Choosing moments to bound the energy of a C₁₂H₁₀ anion with two squares in the Hubbard model

The neutral parent is C₁₂H₁₀, with the SMILES C=CC=CC1=CC(C2=CC=C2)=C1. Its 12 carbons, numbered in that order, have one π orbital each, and the 13 bonds are 1–2–…–11, 5–12, 7–12 and 8–11. The Hamiltonian is H = −t Σ hᵢⱼ + U Σ nᵢ↑nᵢ↓, where hᵢⱼ = Σσ (c†ᵢσ cⱼσ + h.c.) hops along a bond. Here t = 1 and U = 1, so energies are in units of t.

E₀ is the lowest energy of this finite lattice model with 13 π electrons. Which of 11 families of constraints raise a lower bound on it most cheaply?

Bounds are rounded outwards (lower ones down, upper ones up), and in the table of candidates, shares between 1.5% and 2% are rounded down. Unless stated otherwise, gaps and percentages come from the printed numbers.

The Hückel levels are ±2.399, ±1.970, ±1.577, ±0.885, ±0.303 and 0 (twice), so 13 free electrons leave an open shell, with three in the two orbitals at 0, at a total of −14.27. With the interaction, the best determinant found gives E₀ ≤ −10.788, and a Lanczos vector of spin 1/2 over 731,808 determinants gives E₀ ≤ −10.987. Their difference, 0.199, serves as the correlation energy.

A ground state chosen with total Sᶻ = ½ makes the matrix ⟨A†B⟩ positive semidefinite for A, B in any list of operators, and has ⟨A†(Σnᵢ − 13)⟩ = ⟨A†(Sᶻ − ½)⟩ = 0, so the least ⟨H⟩ under these conditions is a lower bound. The first list has 1, cᵢσ, nᵢ, nᵢ↑nᵢ↓, cᵢ↑cᵢ↓, the spins Sᵢ and their adjoints. Averaging over the four permutations of the atoms that preserve H leaves 635 unknown moments, and the bound is −13.270. No state has the optimal moments found. They make atom 2 empty, single and double with probabilities p₀ = 0.000, p₁ = 1.000 and p₂ = 0.000, for which Cauchy–Schwarz limits √(⟨h₁₂⟩² + ⟨h₂₃⟩²) to √(8p₁)(√p₀ + √p₂) = 0.00, yet they have √(1.724² + 0.988²) = 1.99.

At atom 5 the equations of motion are
  [c₅↑, H] = −c₄↑ − c₆↑ − c₁₂↑ + n₅↓c₅↑,
  [n₅↓c₅↑, H] = n₅↓c₅↑ − (n₅↓c₄↑ − S⁻₅c₄↓ + c†₄↓c₅↑c₅↓) − (n₅↓c₆↑ − S⁻₅c₆↓ + c†₆↓c₅↑c₅↓) − (n₅↓c₁₂↑ − S⁻₅c₁₂↓ + c†₁₂↓c₅↑c₅↓).
They suggest some of these 11 candidates, each taken together with adjoints, spin-rotated images and i ↔ j:
- Hubbard operators: nᵢ↓cᵢ↑ on the 12 atoms
- bond hops: c†ᵢσ cⱼσ′ on the 13 bonds
- bond pairs: cᵢσ cⱼσ′ on the 13 bonds
- spin-dressed electrons: Sᶻᵢcⱼ↑ + S⁻ᵢcⱼ↓ on the 13 bonds
- pair-dressed holes: c†ⱼ↓cᵢ↑cᵢ↓ on the 13 bonds
- spin-3/2 operators: S⁺ᵢcⱼ↓ on the 13 bonds
- distant spin dressings: Sᶻᵢcₖ↑ + S⁻ᵢcₖ↓ on the 13 pairs i, k two bonds apart
- distant charge dressings: nᵢcₖ↑ on the 13 pairs i, k two bonds apart
- two-site density matrices: ρ ⪰ 0 on the 13 bonds
- three-site density matrices: ρ ⪰ 0 on the 17 connected triples
- stationarity conditions: ⟨[H, A†B]⟩ = 0, true of any eigenstate, for A and B of the form cᵢ↑ or nᵢ↓cᵢ↑

Each round tries every candidate left. The table gives the share of the remaining gap that it closes, and in brackets the moments that it adds. Of those that close at least 2% and a third of the round's largest share, the best per added moment is kept. A row ends when its family is kept, and too large means over 3500 moments. We stop after four rounds. Figures for sets whose bounds aren't printed use unrounded values.

candidate | round 1 | round 2 | round 3 | round 4
Hubbard operators | 80% (278) | 71% (224)
bond hops | 58% (1084) | 42% (1048) | 1% (1048) | 7% (980)
bond pairs | 30% (436) | 15% (400) | 0% (400) | <0.1% (400)
spin-dressed electrons | 0% (698) | 35% (644) | 51% (948) | 42% (1574)
pair-dressed holes | 40% (632) | 19% (596) | 9% (900) | 5% (1461)
spin-3/2 operators | 0% (1005) | 4% (960) | 1.6% (1264) | too large
distant spin dressings | 0% (691) | 6% (691) | 55% (930)
distant charge dressings | 0% (667) | 1% (667) | 21% (897) | 18% (1384)
two-site density matrices | 30% (54)
three-site density matrices | 58% (1814) | 40% (1760) | 41% (1704) | 24% (1624)
stationarity conditions | 0% (364) | 0.4% (346) | 1% (267) | 1% (267)

round | added | moments | largest block | seconds for the kept set | E₀ ≥ | gap/correlation energy
1 | two-site density matrices | 689 | 29 | 0.9 | −12.590 | 806%
2 | Hubbard operators | 913 | 29 | 1.3 | −11.449 | 232%
3 | distant spin dressings | 1843 | 38 | 5.7 | −11.196 | 105%
4 | spin-dressed electrons | 3417 | 56 | 24 | −11.108 | 61%

The spin-dressed electrons work together with the two-site density matrices: they raise the bound by under 0.001 in round 1, but by 0.561 in round 2. Once the Hubbard operators are in, the gain from bond hops falls from 0.670 to 0.004. Leaving one family out of the final set multiplies its gap by 1.00 (two-site density matrices), 8.1 (Hubbard operators), 1.91 (distant spin dressings) and 1.73 (spin-dressed electrons).

Here are some uncertified moments of the optima found, beside the symmetry-averaged trial state's. Some spin correlations are left out.

moment | round 1 | round 2 | round 4 | trial state
⟨n₁⟩ | 1.000 | 1.081 | 1.054 | 1.014
⟨n₂⟩ | 1.000 | 1.031 | 1.016 | 1.002
⟨n₃⟩ | 1.002 | 1.087 | 1.058 | 1.018
⟨n₄⟩ | 0.999 | 1.051 | 1.028 | 0.999
⟨n₅⟩ | 1.020 | 1.078 | 1.059 | 1.039
⟨n₆⟩ | 1.143 | 1.092 | 1.149 | 1.458
⟨n₇⟩ | 0.996 | 1.063 | 1.041 | 1.015
⟨n₁↑n₁↓⟩ | 0.088 | 0.197 | 0.207 | 0.199
⟨n₂↑n₂↓⟩ | 0.088 | 0.219 | 0.216 | 0.211
⟨n₃↑n₃↓⟩ | 0.060 | 0.223 | 0.230 | 0.220
⟨n₄↑n₄↓⟩ | 0.059 | 0.210 | 0.219 | 0.211
⟨n₅↑n₅↓⟩ | 0.068 | 0.232 | 0.240 | 0.242
⟨n₆↑n₆↓⟩ | 0.162 | 0.159 | 0.252 | 0.507
⟨n₇↑n₇↓⟩ | 0.055 | 0.225 | 0.230 | 0.227
⟨h₁₂⟩ | 1.522 | 1.604 | 1.631 | 1.687
⟨h₂₃⟩ | 1.257 | 1.058 | 1.024 | 0.969
⟨h₃₄⟩ | 1.288 | 1.360 | 1.421 | 1.502
⟨h₄₅⟩ | 1.223 | 1.093 | 1.065 | 0.992
⟨h₅₆⟩ | 0.927 | 0.948 | 0.970 | 1.018
⟨h₆₇⟩ | 0.944 | 0.907 | 0.877 | 0.836
⟨h₇₈⟩ | 1.195 | 1.169 | 1.251 | 1.344
⟨S₁·S₂⟩ | – | – | −0.331 | −0.348
⟨S₂·S₃⟩ | – | – | −0.131 | −0.109
⟨S₃·S₄⟩ | – | – | −0.243 | −0.270
⟨S₄·S₅⟩ | – | – | −0.139 | −0.112
⟨S₅·S₆⟩ | – | – | −0.116 | −0.110
⟨S₆·S₇⟩ | – | – | −0.099 | −0.074

With the multipliers checked in interval arithmetic, the families kept give −11.108 ≤ E₀ ≤ −10.987. For other values of U, here is the bracket with the first list and Hubbard operators, and the share of it that one more family closes. Families that would need 1800 moments or more in the original model are left out.

U | 2 | 4 | 8 | 16
E₀ ≤ | −8.269 | −3.943 | 2.382 | 11.990
E₀ ≥ | −9.215 | −5.517 | 0.304 | 9.738
bond pairs | 0% | 0% | 0% | 0.1%
two-site density matrices | 0.5% | 3% | 19% | 46%
stationarity conditions | 0.2% | 0.3% | 0.4% | 0.4%